Effective mass along ∇z from the ground state's density, in an orthorhombic lattice with space group Pbam

In the infinite continuum, H = −∇² + (∇²√ρ)/√ρ has ground state √ρ, where

ρ = 1 + 0.15 C₁ − 0.5 C₂ − 0.5 C₃
C₁ = cos z
C₂ = cos x cos y
C₃ = sin x sin 2y cos z

The coordinates are the phases of the reciprocal basis vectors, in which ∇² = ∂x² + 0.75∂y² + 1.25∂z². For small k along ∇z the lowest band is φ|k|². Bound φ = m/m*, which is also a mean-field condensate's superfluid fraction at this density.

Bounds are rounded outwards (lower ones down, upper ones up). Percentages come from the printed numbers.

For periodic u, the state √ρ exp(iκ(z + u)) has energy κ²J, where J = ⟨ρ|∇(z + u)|²⟩ is a mean over the cell. The best u is exact to order κ², so φ = min J/1.25. Subdividing the cell proves 0.22 ≤ ρ ≤ 1.78, so φ ≥ 0.22. By Cauchy–Schwarz, any conserved current also gives a lower bound. A uniform one gives φ ≥ 1/⟨1/ρ⟩ ≥ 0.87, and straight streamlines (Leggett) the mean of each line's harmonic mean, φ ≥ 0.95. At fixed z, ρ averages to 1 + 0.15 cos z, so the best u(z) gives the harmonic mean of that, φ ≤ 0.989.

Any u has a residual r = ∇·ρ∇(z + u), and correcting it would lower J by exactly ⟨r (−∇·ρ∇)⁻¹ r⟩. Replacing ρ there by its extremes puts the minimum between J − R/0.22 and J − R/1.78, where R = ⟨r (−∇²)⁻¹ r⟩. These ten waves are needed, with −∇²f = tf:

wave | t | mean square
f₁ = sin z | 1.25 | 1/2
f₂ = sin x sin 2y sin z | 5.25 | 1/8
f₃ = cos x cos y sin z | 3 | 1/8
f₄ = sin 2z | 5 | 1/2
f₅ = sin 2x sin y sin z | 6 | 1/8
f₆ = cos 2x sin 2z | 9 | 1/4
f₇ = sin x sin 2y sin 2z | 9 | 1/8
f₈ = sin 2x sin 3y sin z | 12 | 1/8
f₉ = cos 4y sin 2z | 17 | 1/4
f₁₀ = cos 2x cos 4y sin 2z | 21 | 1/8

∇z·∇C₁ = −1.25 f₁, ∇z·∇C₂ = 0 and ∇z·∇C₃ = −1.25 f₂. So u = 0 has r = −0.1875 f₁ + 0.625 f₂ and R = 0.1875²×(1/2)/1.25 + 0.625²×(1/8)/5.25 ≈ 0.02336, giving 0.915 ≤ φ ≤ 0.990, which gains nothing from below. Next vary u in f₁ and f₂.

−∇·(C₁∇f₁) = (5/4) f₄
−∇·(C₂∇f₁) = (5/4) f₃
−∇·(C₃∇f₁) = (5/4) f₇
−∇·(C₁∇f₂) = (13/4) f₇
−∇·(C₂∇f₂) = (19/16) f₅ + (31/16) f₈
−∇·(C₃∇f₂) = (5/16) f₄ − (9/16) f₆ − (17/16) f₉ + (21/16) f₁₀

With coefficients c₁ and c₂, J = 1.25 + 0.1875 c₁ − 0.15625 c₂ + 0.625 c₁² + 0.65625 c₂². Near its minimum, u = −0.15 f₁ + 0.12 f₂ has J ≈ 1.22664 and
r = −0.005 f₂ − 0.09375 f₃ + 0.046875 f₄ + 0.07125 f₅ − 0.03375 f₆ − 0.15225 f₇ + 0.11625 f₈ − 0.06375 f₉ + 0.07875 f₁₀.
Then R ≈ 0.00128 (its largest parts being 29% from f₃, 25% from f₇ and 17% from f₄), so 0.9766 ≤ φ ≤ 0.9808. The best u has the symmetry of ∇z·∇ρ, and all such waves up to a cutoff give:

symmetrized waves in u | J/1.25 ≤ | φ ≥ | φ ≤ | width/(1 − φ) | time
6 with t ≤ 5.25 | 0.9809 | 0.9781 | 0.9805 | 12% | 0.7 ms
14 with t ≤ 9.75 | 0.98040 | 0.97927 | 0.98026 | 5.0% | 0.9 ms
32 with t ≤ 17 | 0.98016 | 0.97990 | 0.98013 | 1.2% | 1 ms
71 with t ≤ 28.25 | 0.980094 | 0.980055 | 0.980089 | 0.17% | 2 ms
157 with t ≤ 47.75 | 0.9800829 | 0.9800783 | 0.9800824 | 0.021% | 3 ms
346 with t ≤ 79.25 | 0.98008152 | 0.98008125 | 0.98008149 | 0.0012% | 7 ms

So 1.02032332 ≤ m*/m ≤ 1.02032358. Second order in ρ − 1 gives 1 − 0.02336/1.25, which is provably too high, by about 6.2% of 1 − φ. Along ∇x, φ lies in [0.9550, 0.9551], so that direction is heavier. Along ∇y, φ lies in [0.9521, 0.9522], so that direction is heavier.

Changing the modulation gives:

ρ | second order | certified φ
1 + 0.075 C₁ − 0.25 C₂ − 0.25 C₃ | 0.9953 | [0.9952, 0.9953]
1 − 0.5 C₂ − 0.5 C₃ | 0.9926 | [0.9921, 0.9922]
1 + 0.15 C₁ − 0.5 C₃ | 0.9813 | [0.9807, 0.9808]
1 + 0.15 C₁ − 0.5 C₂ | 0.9888 | [0.9883, 0.9884]